Weighted clusters for a compass–Heisenberg-type model on a four-coordinated trigonal net, K = (1, 1), J = −0.1

Spins 1/2 with Pauli matrices σ = (X, Y, Z) sit on an infinite four-coordinated trigonal net. Its 3D cell has six sites (A1 to A6), and A4(−1,0,−1) is A4 shifted by (−1,0,−1) cells. Each cell's twelve bonds form two symmetry classes:
class 1, K₁ = 1: x-bonds A1–A2, A1–A5, A2–A4, A3–A4(−1,0,−1), A3–A6(−1,0,−1), A5–A6 (making hexagons)
class 2, K₂ = 1: y-bonds A1–A3, A1–A3(0,−1,0), A2–A6(−1,0,1), A2–A6(0,1,1), A4–A5(0,1,−1), A4–A5(1,1,−1) (making chains)
H = Σ K σᵞᵢσᵞⱼ + J Σ σᵢ·σⱼ counts each bond once, with J = −0.1. Here γ is the bond's own axis. Bound the ground-state energy per site, e.

Bounds are rounded outwards (lower ones down, upper ones up). Unless stated otherwise, gaps and percentages come from the printed numbers.

Let k₁, k₂ be the means of ⟨σᵞσᵞ⟩ over each class and c₁, c₂ those of ⟨σ·σ⟩ over each class. Then e = k₁ + k₂ − 0.1 c₁ − 0.1 c₂. One bond is diagonal in Bell states, with levels −0.7, −1.1, 0.9, 0.9. Term by term, e ≥ −2 × 1.1 = −2.2000.

Any state bounds e from above. These repeat a unit along the given cell vectors, perhaps with commuting or disjoint gates on top, so that interval arithmetic can evaluate them on the infinite lattice.
optimized unit | repeated by | e ≤
twelve unentangled spins | (1,0,0) (0,1,0) (0,0,2) | −1 + 10⁻⁶
twelve spins with 24 commuting gates exp(−iθSᶻSᶻ), one a bond, in local axes | (1,0,0) (0,1,0) (0,0,2) | −1.1339
one 12-site cluster | (1,0,0) (0,1,0) (0,0,2) | −1.0917
one 16-site and one 8-site cluster joined by six 4-site gates | (1,2,0) (1,0,0) (0,0,2) | −1.1334

For Anderson's cluster bound, spread one cell's total couplings, 6 for k₁, 6 for k₂, −0.6 for c₁ and −0.6 for c₂, over the matching terms in a cluster, to make an operator W. Averaged over its symmetry copies, ⟨W⟩ = 6e in the ground state, so e ≥ λ/6 for its lowest eigenvalue λ. The weights can be tuned, and other terms added with weights that cancel over equivalent places, since neither changes that average. These are five of 38 clusters tried with tuned weights, each the best trade-off of bound and simplicity in its size range, except IV, picked as a weaker contrast:
I, A1 with its four neighbours: A1, A2, A5, A3, A3(0,−1,0)
II, a class-1 bond with its six neighbours: A1, A2, A4, A5, A3, A6(−1,0,1), A3(0,−1,0), A6(0,1,1)
III, a class-1 bond with its six neighbours and two further sites: A1, A2, A4, A5, A3, A6(−1,0,1), A3(0,−1,0), A6(0,1,1), A3(0,0,2), A6(−1,0,−1)
IV, a decagon: A1, A2, A4, A5(0,1,−1), A4(−1,0,0), A5(−1,1,−1), A6(−1,1,−1), A3(0,1,0), A1(0,1,0), A3
V, a class-1 bond with its six neighbours and four further sites: A1, A2, A4, A5, A3, A6(−1,0,1), A3(0,−1,0), A6(0,1,1), A6, A3(1,0,1), A3(0,0,2), A6(−1,0,−1)

The table has certified lower bounds on e, with the number of free weights in brackets. The gap is from a row's best bound to the best trial state's energy, relative to that energy's magnitude, 1.1339.
cluster | sites | bonds by class | equal weights | tuned weights | added pair terms | added four-site terms | gap | seconds
I | 5 | 2+2 | −1.3412 | none free | none free | none free | 18% | <0.1
II | 8 | 3+4 | −1.3136 | −1.2929 (4) | −1.2916 (14) | not run | 14% | 0.5
III | 10 | 5+4 | −1.3482 | −1.2655 (6) | −1.2399 (21) | not run | 9.3% | 1
IV | 10 | 4+6 | −1.5164 | −1.4408 (2) | −1.4381 (4) | not run | 27% | 0.4
V | 12 | 8+4 | −1.4600 | −1.2613 (10) | −1.2237 (47) | not run | 7.9% | 9
On V, tuned weights close 61% of the gap from −1.4600 and added pair terms 12%. The 8 sites of II beat the 10 of IV by 0.1465.

Number the sites of V from 1 to 12. Each row's terms share its weight evenly.
for | terms | equal weight | mean in a ground state of that W | tuned weight
k₁ | 1–2 | 0.75 | −0.248 | 3.12
k₁ | 1–4, 2–3 | 1.5 | −0.384 | 1.97
k₁ | 3–10, 4–9 | 1.5 | −0.988 | 0.08
k₁ | 5–12, 6–11 | 1.5 | −0.658 | 0.83
k₁ | 9–10 | 0.75 | −0.940 | 0
k₂ | 1–5, 2–6 | 3 | −0.724 | 3.62
k₂ | 1–7, 2–8 | 3 | −0.885 | 2.38
c₁ | 1–2 | −0.075 | −0.007 | −0.15
c₁ | 1–4, 2–3 | −0.15 | −0.225 | −0.34
c₁ | 3–10, 4–9 | −0.15 | −0.364 | −0.09
c₁ | 5–12, 6–11 | −0.15 | 0.829 | −0.02
c₁ | 9–10 | −0.075 | −0.721 | 0
c₂ | 1–5, 2–6 | −0.3 | −0.256 | −0.24
c₂ | 1–7, 2–8 | −0.3 | 0.301 | −0.36
Equal weights let k₁ be −0.988 on 3–10 but −0.248 on the equivalent 1–2. Tuning gives these two terms the weights 0.040 and 3.1, and both means become −0.618 in a mixture of the tuned W's lowest states. With these rounded weights, interval Cholesky factorization proves W ≥ −7.5700, so e ≥ −1.2617. The table's −1.2613 comes from a separate certificate, with the weights tuned to seven decimals.

That optimum still tells apart operators that the lattice makes equivalent. Added terms equalize the sets (a), (b) and (c) in turn, each the best of up to four tried, using five of the 37 further free weights.
set | added terms | mean just before its turn | weight
(a) | X₁X₃, X₂X₄ | 0.573 | 0.374
(a) | X₁X₉, X₂X₁₀ | 0.402 | −0.553
(a) | X₃X₉, X₄X₁₀ | 0.549 | 0.179
(b) | Y₁Y₆, Y₂Y₅ | −0.453 | −0.028
(b) | Y₁Y₁₂, Y₂Y₁₁ | −0.357 | 0.415
(b) | Y₃Y₈, Y₄Y₇ | −0.582 | −0.387
(c) | X₁X₁₀, X₂X₉ | −0.440 | 0.192
(c) | X₃X₄ | −0.610 | −0.192
The 14 earlier weights are now 3.039, 2.462, −0.236, 0.764, −0.029, 3.439, 2.561, −0.253, −0.424, −0.042, 0.115, 0.004, −0.278, −0.322. With this rounding, W ≥ −7.4311, so e ≥ −1.2386, a gain of 0.0231. With unrounded weights, the three steps bring 55%, 33% and 12% of the gain. The table's −1.2237 comes from a separate certificate, with all 47 free weights tuned to seven decimals.

The best lower bound is the table's entry for V with added pair terms, whose certificate isn't printed. So −1.2237 ≤ e ≤ −1.1339, which is 0.1339 to 0.2237 below the unentangled state's −1.
uncertified mean | optimum of cluster V | best trial state | difference × coefficient in e
k₁ | −0.5943 | −0.8732 | −0.2789
k₂ | −0.6103 | −0.2412 | 0.3691
c₁ | 0.0381 | −0.7308 | 0.0769
c₂ | 0.1519 | 0.9263 | −0.0774
The last column adds up to 0.0897, which differs from cluster V's gap of 0.0898 owing to rounding.

Retuning cluster III, without added terms, at other values of J gives these bounds, beside its uncertified means:
J | e ≥ | k₁ | k₂ | c₁ | c₂
−0.7 | −1.7489 | −0.34 | −0.32 | 0.74 | 0.81
−0.5 | −1.4862 | −0.49 | −0.50 | 0.49 | 0.50
−0.3 | −1.3412 | −0.56 | −0.62 | 0.34 | 0.20
0.1 | −1.5156 | −0.62 | −0.63 | −1.21 | −1.42
0.3 | −2.0640 | −0.59 | −0.63 | −1.39 | −1.41
0.7 | −3.2082 | −0.56 | −0.62 | −1.45 | −1.45
Used as a trial state at another J, the original ground state has energy e + (c₁ + c₂)(J + 0.1), which can't be below that row's bound. Since e ≤ −1.1339, J = 0.1 gives c₁ + c₂ ≥ (−1.5156 + 1.1339)/0.2 ≥ −1.909 and J = −0.5 gives c₁ + c₂ ≤ (−1.4862 + 1.1339)/(−0.4) ≤ 0.881.